Torsional levels of 2-methyl-1-butene

Let φ be the C(also bonded to H and H)–C–C–C dihedral angle of 2-methyl-1-butene (SMILES C=C(C)CC). In cm⁻¹, on 2π-periodic functions,

H = −(d/dφ)F(d/dφ) + V, F = 1.13 + 0.1 cos 2φ,
V = 463 − 169 cos φ + 179 cos 2φ − 428 cos 3φ + 3 cos 4φ − 48 cos 5φ.

V was fitted to MP2/def2-TZVP energies along a relaxed scan (rms error 20 cm⁻¹), and F to the inverse reduced moment of inertia; the rounded numbers define H. Let E₀ < E₁ < … be the levels whose states are even in φ. Bound the ground level E₀ and the spacings above it, and find what they prove about the shape of 2-methyl-1-butene. All claims are about this model, not about experiment.

Bounds, including derived ones, the tabulated min U and any figure marked "at least", are rounded outwards (lower ones down, upper ones up). Percentages come from the printed numbers.

Between 0° and 180°, V peaks at 53° (713.2) and 180° (1290.0). The well at 0° has V = 0.00 and V″ = 4457.0, so its harmonic quantum is √(2·1.2300·4457.0) = 104.71 and its harmonic ground level 52.36. The well at 116° has V = 44.28 and V″ = 3225.1, so its harmonic quantum is √(2·1.0684·3225.1) = 83.01 and its harmonic ground level 85.79.

For any S(φ), Barta's inequality with exp S gives E₀ ≥ min U, where U = V − (FS′)′ − FS′². A cosine series S makes U a polynomial in cos φ, whose minimum is checked by Sturm's theorem.

S = 6 cos φ gives U ≈ 443.6 − 162.5 cos φ + 197.5 cos 2φ − 427.1 cos 3φ + 3.9 cos 4φ − 48.0 cos 5φ, with the minima 7.4 at 0° and 11.2 at 116°.

S = 7.4 cos φ + 4.2 cos 2φ gives a U with the minima 29.8 at 0° and 29.7 at 116°.

S = 8.2 cos φ + 3.55 cos 2φ + 2.11 cos 3φ gives a U with the minima 50.600 at 7° and 50.679 at 116°.

cosines in S | best min U found | distance to the upper bound 51.139064, relative to the zero-point energy 51.1 | time
1 | 7.3 | 86% | 60 ms
2 | 29.7 | 42% | 90 ms
3 | 50.59 | 1.1% | 100 ms
4 | 51.1317 | 0.014% | 200 ms
6 | 51.139059 | 9.8×10⁻⁶% | 500 ms

Excited levels need another argument. Keep cos mφ for m ≤ M. Within the omitted waves H ≥ 1.03m², and only the first 5 of them couple back, so a finite matrix bounds every level from below. That floor passes E₁ only from m ≈ √(85.39/1.03) = 9.1. The upper ends are Ritz values, and the results after this table use M = 36. Rows that would repeat the one above are left out.

M | E₀ | E₁ | time
6 | [−100, 90] | [−45, 113] | 7 ms
12 | [15, 54] | [46, 87] | 10 ms
18 | [51.079, 51.178] | [85.317, 85.412] | 10 ms
24 | [51.13893, 51.13922] | [85.38960, 85.38974] | 20 ms
30 | [51.139063, 51.139064] | [85.389677, 85.389678] | 30 ms

In this table Barta's bound with 4 cosines is passed at M = 24. The lowest harmonic level, 52.36, is too high by at least 1.2.

With E₁ in [85.389677, 85.389678], the spacing E₁ − E₀ is 34.250 to 34.251. The same truncation works in the other sector, where the bounds are subtracted before rounding. Among sin mφ, the lowest level is 34.250 to 34.251 above E₀. E₀ is about 662.1 below the lowest peak, at 53°.

Which levels belong to the well at 116°? A Ritz vector's residual, over the certified distance to the neighbouring levels, bounds the error in any probability (Davis–Kahan), here by 2×10⁻⁵. The weights from 53° to 180°, with its symmetric images, are:

level | energy | weight
E₀ | [51.139063, 51.139064] | ≤ 0.001
E₁ | [85.389677, 85.389678] | ≥ 0.999

So E₁ is the first of these levels to lie mostly in that range, and it is below the well's rim, 713.2. That conformer of 2-methyl-1-butene is 34.250 to 34.251 cm⁻¹ above the ground level. Against the well at 0°, the minima alone would say 44.28, and the harmonic levels 33.43.

Gaps and ratios use the printed bounds unless stated. Intermediate decimals and uncertified values are each rounded from full precision.